A one-dimensional cluster A₂B₂ with contact forces

The real line holds two bosons A of mass 4 and two bosons B of mass 1. H = Σpᵢ²/2mᵢ + Σgᵢⱼδ(xᵢ − xⱼ) over six pairs (ħ = 1), where g(AA) = −3, g(AB) = −1 and g(BB) = −2. Is A₂B₂ stable, and where is the bottom E of its spectrum?

Decimal bounds, including those on the margin of stability, are rounded outwards (lower ones down, upper ones up). Percentages come from the printed bounds.

A pair of reduced mass μ has the cusp exp(−κ|x|), with κ = −μg: κ(AA) = 3 × 2 = 6, κ(AB) = 1 × 4/5 = 4/5 and κ(BB) = 2 × 1/2 = 1. So A₂ is bound at −½ × 6 × 3 = −9, AB is bound at −½ × 4/5 × 1 = −2/5 and B₂ is bound at −½ × 1 × 2 = −1.

Hall–Post: the internal kinetic energy is the sum of the pairs' relative ones with weights (mᵢ + mⱼ)/10, and each weight divides that pair's energy. That gives E ≥ −9/(4/5) − 4 × (2/5)/(1/2) − 1/(1/5) = −389/20 = −19.4500.

Barta: E is at least the least Hψ/ψ of any positive ψ. The product ψ of the six cusps cancels every δ, and decays in each gap at the rate a = Σκ of the pairs spanning it. With vᵢ = −∂ᵢ ln ψ/mᵢ, the four orderings up to reflection have
ordering | a | v | Hψ/ψ = −Σ½mv² | probability, rounded to sum to 1
AABB | 38/5, 16/5, 13/5 | −19/10, 11/10, 3/5, 13/5 | −361/50 − 121/50 − 9/50 − 169/50 = −66/5 | 0.5052
ABAB | 38/5, 43/5, 13/5 | −19/10, −1, 3/2, 13/5 | −361/50 − 1/2 − 9/2 − 169/50 = −78/5 | 0.1880
ABBA | 38/5, 43/5, 38/5 | −19/10, −1, 1, 19/10 | −361/50 − 1/2 − 1/2 − 361/50 = −386/25 | 0.0321
BAAB | 13/5, 43/5, 13/5 | −13/5, −3/2, 3/2, 13/5 | −169/50 − 9/2 − 9/2 − 169/50 = −394/25 | 0.2747
The least value, in BAAB, proves E ≥ −394/25 = −15.7600. The probabilities go as 1/Πa, halved for ABBA and BAAB with no separate mirror image, and averaging with their unrounded values gives E ≤ −14.4264.

The v need not be a gradient. Squaring ∂ᵢ + mᵢvᵢ proves E ≥ −max Σ½mv² whenever the separation speeds of two neighbours, before and after their exchange, add up to at least −2g: 6 for AA, 2 for AB and 4 for BB. The optimum rounds to this, with v reversed and negated in mirror images.
ordering | v | Σ½mv²
AABB | −1.97, 1.03, 0.9, 2.9 | 14.4936
ABAB | −1.87, −0.72, 1.41, 2.57 | 14.53165
ABBA | −1.84, −1, 1, 1.84 | 14.5424
BAAB | −2.35, −1.5, 1.5, 2.35 | 14.5225
In AABB, for instance, AA has 2 × 3 = 6, AB has −0.13 + 2.13 = 2 with ABAB and BB has 2 × 2 = 4. Hence E ≥ −14.5424.

For an upper bound, let the rate in a gap depend freely on the two groups that it separates: a = 7.7 for A–AB₂, 2.6 for B–A₂B, 3.5 for A₂–B₂ and 8.5 for AB–AB.
ordering | probability, rounded to sum to 1 | v | Σ½mv² | contacts Σga
AABB | 0.4782 | −1.925, 1.05, 0.9, 2.6 | 13.40 | −23.1 − 3.5 − 5.2 = −31.8
ABAB | 0.1969 | −1.925, −0.8, 1.475, 2.6 | 15.46 | −7.7 − 8.5 − 2.6 = −18.8
ABBA | 0.0333 | −1.925, −0.8, 0.8, 1.925 | 15.46 | −7.7 − 17 − 7.7 = −32.4
BAAB | 0.2916 | −2.6, −1.475, 1.475, 2.6 | 15.46 | −2.6 − 25.5 − 2.6 = −30.7
The unrounded entries give E ≤ −14.4624, and sums of 3, 8 and 24 such functions, with identical particles told apart and then symmetrized, give −14.4727, −14.4831 and −14.4863 (1.2 s).

Against E ≤ −14.4863, relative gaps are 34% for Hall–Post, 8.8% for Barta and 0.18% for the unrounded v, whose bound is −14.5124 (7 ms). Uncertified, the optimum's multipliers (and the trial state) give probability 0.438 (0.459) to AABB, 0.323 (0.308) to BAAB and 0.203 (0.199) to ABAB, the trial state's three likeliest orderings, while ⟨δ⟩ is 6.16 (6.16) for AA, 1.85 (1.85) for AB and 1.57 (1.55) for BB.

The same bound on the fragments gives thresholds of at least −10.5626 for B + A₂B, −10 for A₂ + B₂, at least −2.4020 for A + AB₂ and −4/5 for AB + AB. So A₂B₂ is stable, by at least 3.9237, or about 27% of |E|.